A relativistic kinetic energy with a quartic potential in three dimensions

(a) A particle in three dimensions has H = √(p² + M²) + V with M = 0 and V = r⁴/4 (ħ = c = 1). Enclose its lowest energy E₀ with angular momentum ℓ = 1.
(b) As in (a), with M = 1.
(c) As in (a), with M = 2.

Bounds are rounded outwards (lower ones down, upper ones up), and Kato's constant is rounded down. Gaps and percentages come from the rounded numbers as printed.

(a) Writing ψ = rYf(r), with Y a spherical harmonic, makes f a radial function in 5 dimensions, on which |p| acts as it does there. As e^(−t|p|) preserves positivity, Barta's |p| ≥ (|p|φ)/φ holds for φ > 0. On the Poisson kernel b(b² + r²)^(−3), and on its integral over b, |p| acts as −∂/∂b.

Kato's inequality has the constant π/2 > 25/16 here, so |p| ≥ (25/16)/r. With U = V + (25/16)/r,
  r(U − 7/4) = r⁵/4 − 7r/4 + 25/16 = r(r − 1)²(r²/4 + r/2 + 3/4) + (r − 5/4)² ≥ 0
so E₀ ≥ 7/4 = 1.75.

φ = (1 + r²)^(−2) gives |p| ≥ 4/(1 + r²). With U = V + 4/(1 + r²),
  (r² + 1)(U − 17/8) = r⁶/4 + r⁴/4 − 17r²/8 + 15/8 = (1/4)r²(r² − 3/2)² + (r² − 43/32)² + 71/1024 ≥ 0
so E₀ ≥ 17/8 > 2.12.

φ = (9/4 + r²)^(−3) gives |p| ≥ (15/2 − 2r²/3)/(9/4 + r²). With U = V + (15/2 − 2r²/3)/(9/4 + r²),
  (4r² + 9)(U − 1315/576) = r⁶ + 9r⁴/4 − 1699r²/144 + 605/64 = (r² − 11/8)²(r² + 5) + 35r²/576 ≥ 0
so E₀ ≥ 1315/576 > 2.28.

Upper bound. The state f = e^(−a²r²/2) has ⟨H⟩ = 8a/(3√π) + 35/(16a⁴). That is least near a = 1.42, and a = 3/2 gives E₀ ≤ 4/√π + 35/81 < 2.69.

So 2.28 ≤ E₀ ≤ 2.69, a gap of 15% of the height above M + min V (2.67). Numerically (uncertified) E₀ ≈ 2.668. On the same scale the lower bounds 1.75, 2.12 and 2.28 miss it by 34%, 21% and 15%, and the upper by 0.82%.

(b) By Cauchy–Schwarz, √(p² + M²) ≥ k|p| + M√(1 − k²) for 0 ≤ k ≤ 1.

Kato's inequality has the constant π/2 > 25/16 here, so |p| ≥ (25/16)/r. With k = 4/5 and U = V + (4/5)((25/16)/r),
  r(U − 59/40) = r⁵/4 − 59r/40 + 5/4 = r(r − 1)²(r²/4 + r/2 + 3/4) + (r − 89/80)² + 79/6400 ≥ 0
so E₀ ≥ 59/40 + 3/5 = 83/40 > 2.07.

φ = (1 + r²)^(−2) gives |p| ≥ 4/(1 + r²). With k = 12/13 and U = V + (12/13)(4/(1 + r²)),
  (r² + 1)(U − 2) = r⁶/4 + r⁴/4 − 2r² + 22/13 = (r² − 4/3)²(r²/4 + 11/12) + 22/351 ≥ 0
so E₀ ≥ 2 + 5/13 = 31/13 > 2.38.

φ = (9/4 + r²)^(−3) gives |p| ≥ (15/2 − 2r²/3)/(9/4 + r²). With k = 12/13 and U = V + (12/13)((15/2 − 2r²/3)/(9/4 + r²)),
  (4r² + 9)(U − 17/8) = r⁶ + 9r⁴/4 − 285r²/26 + 891/104 = (r² − 3/2)²(r² + 5/4) + 4(r² − 123/104)² + 27/169 ≥ 0
so E₀ ≥ 17/8 + 5/13 = 261/104 > 2.50.

Upper bound. The state f = e^(−a²r²/2) has ⟨H⟩ ≤ √(5a²/2 + 1) + 35/(16a⁴), by concavity of the root. That is least near a = 1.43, and a = 3/2 gives E₀ ≤ √106/4 + 35/81 < 3.01.

So 2.50 ≤ E₀ ≤ 3.01, a gap of 27% of the height above M + min V (1.91). Numerically (uncertified) E₀ ≈ 2.908. On the same scale the lower bounds 2.07, 2.38 and 2.50 miss it by 44%, 28% and 21%, and the upper by 5.3%.

(c) Kato's inequality has the constant π/2 > 25/16 here, so |p| ≥ (25/16)/r. With k = 3/5 and U = V + (3/5)((25/16)/r),
  r(U − 7/6) = r⁵/4 − 7r/6 + 15/16 = (r − 1)²(r³/4 + 23r²/48 + 17r/24 + 15/16) + r⁴/48 ≥ 0
so E₀ ≥ 7/6 + 8/5 = 83/30 > 2.76.

φ = (1 + r²)^(−2) gives |p| ≥ 4/(1 + r²). With k = 3/5 and U = V + (3/5)(4/(1 + r²)),
  (r² + 1)(U − 36/25) = r⁶/4 + r⁴/4 − 36r²/25 + 24/25 = (r² − 6/5)²(r²/4 + 1/4) + (3/5)(r² − 1)² ≥ 0
so E₀ ≥ 36/25 + 8/5 = 76/25 = 3.04.

φ = (9/4 + r²)^(−3) gives |p| ≥ (15/2 − 2r²/3)/(9/4 + r²). With k = 3/5 and U = V + (3/5)((15/2 − 2r²/3)/(9/4 + r²)),
  (4r² + 9)(U − 3/2) = r⁶ + 9r⁴/4 − 38r²/5 + 9/2 = (r² − 1)²(r² + 127/30) + (1/60)(r² − 4)² ≥ 0
so E₀ ≥ 3/2 + 8/5 = 31/10 = 3.1.

Upper bound. The state f = e^(−a²r²/2) has ⟨H⟩ ≤ √(5a²/2 + 4) + 35/(16a⁴), by concavity of the root. That is least near a = 1.49, and a = 3/2 gives E₀ ≤ √154/4 + 35/81 < 3.54.

So 3.10 ≤ E₀ ≤ 3.54, a gap of 30% of the height above M + min V (1.48). Numerically (uncertified) E₀ ≈ 3.480. On the same scale the lower bounds 2.76, 3.04 and 3.10 miss it by 49%, 30% and 26%, and the upper by 4.1%.